Diamagnetism and the Landau bound combined

A particle in the plane has H = Π² + V, where Π = p − A and ħ = 2m = 1. The field curl A is B = 3r/2 + 6, and V = 3r. Enclose its lowest energy E₀ over all angular momenta.

Bounds are rounded outwards (lower ones down, upper ones up). Gaps and percentages come from the rounded numbers as printed.

As [Π₁, Π₂] = iB, Π² − B is a square. By the diamagnetic inequality also Π² ≥ div W − W² for any radial field W, with div W = W′ + W/r. Mixing them in shares θ and 1 − θ gives H ≥ U = V + θB + (1 − θ)(div W − W²).

θ = 1 has U = 9r/2 + 6, and so E₀ ≥ 6.

θ = 0 with W = 1 has
  U = 3r + (1/r − 1) = 3r − 1 + 1/r
  r(U − 17/7) = 3r² − 24r/7 + 1 = 3(r − 4/7)² + 1/49 ≥ 0
so E₀ ≥ 17/7 > 2.4285.

θ = 9/10 with W = 2 has
  U = 3r + (9/10)(3r/2 + 6) + (1/10)(2/r − 4) = 87r/20 + 5 + 1/(5r)
  r(U − 34/5) = 87r²/20 − 9r/5 + 1/5 = (87/20)(r − 6/29)² + 2/145 ≥ 0
so E₀ ≥ 34/5 = 6.8.

Upper bound. Take A azimuthal, of size r²/2 + 3r. Radial states see the potential r⁴/4 + 3r³ + 9r² + 3r. The state ψ = e^(−a²r²/2) has ⟨rⁿ⁺²⟩/⟨rⁿ⟩ = (n + 2)/(2a²) and ⟨r⟩ = √π/(2a), and kinetic energy a². So ⟨H⟩ = a² + 1/(2a⁴) + 9√π/(4a³) + 9/a² + 3√π/(2a), which has a minimum near a = 1.97, and a = 2 gives E₀ ≤ 4 + 1/32 + 9√π/32 + 9/4 + 3√π/4 = 201/32 + 33√π/32 < 8.1091.

So 6.8000 ≤ E₀ ≤ 8.1091, a gap of 19% of ⟨Π²⟩ (6.75). Numerically (uncertified) E₀ ≈ 8.10404. On the same scale the lower bounds 6.0000, 2.4285 and 6.8000 miss it by 31%, 84% and 19%, and the upper by 0.075%.